Handy–Bessis bounds for the well 0.25x¹² + 10x⁴

A particle on the whole line has H = p² + V, with V = 0.25x¹² + 10x⁴ and ħ = 2m = 1. Bound the lowest level, E₀.

Bounds, including derived ones, are rounded outwards (lower ones down, upper ones up). Widths come from the printed numbers.

The lowest state has no node, so μₜ = ∫xᵗψ dx are the moments of a positive measure. For a test function h, (H − E)h = R with
  R = −h″ + (0.25x¹² + 10x⁴ − E)h.
At E = E₀, ∫Rψ dx = 0. Taking h = xᵗ for even t gives
  0.25μₜ₊₁₂ + 10μₜ₊₄ − Eμₜ − t(t − 1)μₜ₋₂ = 0
With μ₀ = 1, in terms of E, μ₂, μ₄, μ₆, μ₈ and μ₁₀,
  μ₁₂ = 4E − 40μ₄
  μ₁₄ = 8 + 4Eμ₂ − 40μ₆
  μ₁₆ = 48μ₂ + 4Eμ₄ − 40μ₈
  μ₁₈ = 120μ₄ + 4Eμ₆ − 40μ₁₀
  μ₂₀ = −160E + 1600μ₄ + 224μ₆ + 4Eμ₈

Their Hankel matrix must be positive. For instance,
  μ₈μ₁₂ − μ₁₀² = 4Eμ₈ − μ₁₀² − 40μ₄μ₈ ≥ 0
  μ₁₀μ₁₄ − μ₁₂² = −16E² + 8μ₁₀ + 320Eμ₄ + 4Eμ₁₀μ₂ − 40μ₁₀μ₆ − 1600μ₄² ≥ 0
Where that fails, some h has R > 0, which the integral above forbids at E₀. At E = 1.9,
  h = x⁴ − 3x² + 2.9
  h″ = 12x² − 6
  R = 0.25x¹⁶ − 0.75x¹⁴ + 0.725x¹² + 10x⁸ − 30x⁶ + 27.1x⁴ − 6.3x² + 0.49
R is positive, with minimum 0.059 at x ≈ ±0.390. As h > 0 too, the local energy E + R/h exceeds E, and E₀ > 1.9 (Barta).
At E = 2.6,
  h = x⁶ − 7x⁴ + 16.7x² − 13
  h″ = 30x⁴ − 84x² + 33.4
  R = 0.25x¹⁸ − 1.75x¹⁶ + 4.175x¹⁴ − 3.25x¹² + 10x¹⁰ − 70x⁸ + 164.4x⁶ − 141.8x⁴ + 40.58x² + 0.4
R is positive, with minimum 0.40 at x = 0. Here h changes sign at x ≈ ±1.29. Kept only where h < 0, so that hR < 0, the test function is a trial state of energy below E, so E₀ < 2.6.
The table has the best bounds found as more moments are used, each with an exactly checked h. Diagonalization guides the search for E. The interval's width is relative to the first excitation energy, E₁ − E₀ ≈ 5.98.

moments up to | largest parity block | E₀ | width | seconds
x¹² | 4 | ≥ −0.1 | — | 0.03
x¹⁴ | 4 | ≥ −0.1 | — | 0.03
x¹⁶ | 5 | ≥ 1.99 | — | 0.04
x²⁰ | 6 | [2.04, 2.46] | 0.070 | 0.05
x²⁴ | 7 | [2.254, 2.306] | 0.0087 | 0.05
x²⁸ | 8 | [2.2982, 2.3025] | 7.2×10⁻⁴ | 0.06
x³² | 9 | [2.299721, 2.30009] | 6.2×10⁻⁵ | 0.08
x⁴⁰ | 11 | [2.2997468, 2.29974880] | 3.3×10⁻⁷ | 0.1

Any positive factor may multiply both the measure and the test function, which changes the recursion. With moments up to x²⁰, and factors scaled to the diagonalized state's size:

factor | E₀ | width
exp(−0.6x²) | [2.15, 2.321] | 0.029
exp(−1.5x²) | [2.292, 2.342] | 0.0084
exp(−4x²) | [2.286, 2.52] | 0.039
exp(−0.7x⁴) | [2.274, 2.43] | 0.026
exp(−2x⁴) | ≤ 2.78 | —
exp(−4x⁴) | ≤ 3.4 | —

With the factor exp(−1.5x²),
  R = −h″ + 6xh′ + (0.25x¹² + 10x⁴ − 9x² + 3 − E)h
  0.25μₜ₊₁₂ + 10μₜ₊₄ − 9μₜ₊₂ + [3(2t + 1) − E]μₜ − t(t − 1)μₜ₋₂ = 0
At E = 2.2,
  h = x⁶ − 6x⁴ + 5.6x² + 14.2
  h′ = 6x⁵ − 24x³ + 11.2x
  h″ = 30x⁴ − 72x² + 11.2
  R = 0.25x¹⁸ − 1.5x¹⁶ + 1.4x¹⁴ + 3.55x¹² + 10x¹⁰ − 69x⁸ + 146.8x⁶ − 87.2x⁴ + 15.88x² + 0.16
R is positive, with minimum 0.16 at x = 0. Also h > 0, so E₀ > 2.2.
At E = 2.36,
  h = x⁴ − 0.76x² − 2.3
  h′ = 4x³ − 1.52x
  h″ = 12x² − 1.52
  R = 0.25x¹⁶ − 0.19x¹⁴ − 0.575x¹² + 10x⁸ − 16.6x⁶ + 8.48x⁴ − 0.9064x² + 0.048
R is positive, with minimum 0.021 at x ≈ ±0.256. Here h changes sign at x ≈ ±1.39, so E₀ < 2.36.

moments up to | E₀ with this factor | width | seconds
x¹² | ≥ 0.9 | — | 0.03
x¹⁴ | [1.7, 3.8] | 0.35 | 0.03
x¹⁶ | [1.7, 2.342] | 0.11 | 0.04
x²⁰ | [2.292, 2.342] | 0.0084 | 0.05
x²⁴ | [2.29929, 2.3007] | 2.4×10⁻⁴ | 0.06
x²⁸ | [2.29931, 2.29983] | 8.7×10⁻⁵ | 0.05
x³² | [2.299741, 2.29981] | 1.2×10⁻⁵ | 0.08
x⁴⁰ | [2.29974811, 2.2997493] | 2.0×10⁻⁷ | 0.1

Together, these bounds put E₀ in [2.29974811, 2.29974880].

Perturbation theory about the oscillator 9x², whose lowest state is exp(−1.5x²), multiplies that state by 1 + h₁ + h₂ + …, with
  h₁ = (21115x² − 30725x⁴ − 1540x⁶ − 990x⁸ − 528x¹⁰ − 240x¹²)/69120
Its partial sums, of the terms as rounded, compare with the best bounds on E₀ as follows.

order | energy term | sum | (sum − nearer bound)/(E₁ − E₀)
0 and 1 | 16513/6912 ≈ 2.3890 | 2.3890 | 0.015
2 | ≈ −0.5225 | 1.8665 | −0.072
3 | ≈ 20.8538 | 22.7203 | 3.4
4 | ≈ −5876.7074 | −5853.9871 | −980

Let E* be the lowest level for odd states. With test functions x exp(−1.5x²) h,
  R = −h″ + (6x − 2x⁻¹)h′ + (0.25x¹² + 10x⁴ − 9x² + 9 − E)h
  0.25μₜ₊₁₂ + 10μₜ₊₄ − 9μₜ₊₂ + [3(2t + 3) − E]μₜ − t(t + 1)μₜ₋₂ = 0
  μ₁₂ = −36 + 4E + 36μ₂ − 40μ₄
  μ₁₄ = 24 − 84μ₂ + 4Eμ₂ + 36μ₄ − 40μ₆
  μ₁₆ = 80μ₂ − 132μ₄ + 4Eμ₄ + 36μ₆ − 40μ₈
At E = 8.15,
  h = x⁶ − 4.5x⁴ + 1.4x² + 10.4
  h′ = 6x⁵ − 18x³ + 2.8x
  h″ = 30x⁴ − 54x² + 2.8
  R = 0.25x¹⁸ − 1.125x¹⁶ + 0.35x¹⁴ + 2.6x¹² + 10x¹⁰ − 54x⁸ + 91.35x⁶ − 62.425x⁴ + 14.39x² + 0.44
R is positive, with minimum 0.21 at x ≈ ±0.800. Also h > 0, so E* > 8.15.
At E = 8.4,
  h = x⁸ − 10x⁶ + 40x⁴ − 12x² − 83
  h′ = 8x⁷ − 60x⁵ + 160x³ − 24x
  h″ = 56x⁶ − 300x⁴ + 480x² − 24
  R = 0.25x²⁰ − 2.5x¹⁸ + 10x¹⁶ − 3x¹⁴ − 10.75x¹² − 109x¹⁰ + 538.6x⁸ − 918x⁶ + 682x⁴ − 204.2x² + 22.2
R is positive, with minimum 1.4 at x ≈ ±0.511. Here h changes sign at x ≈ ±1.48, so E* < 8.4.
Moments up to x⁴⁰ put E* in [8.2776079, 8.2776133], and E* − E₀ in [5.97785910, 5.97786519].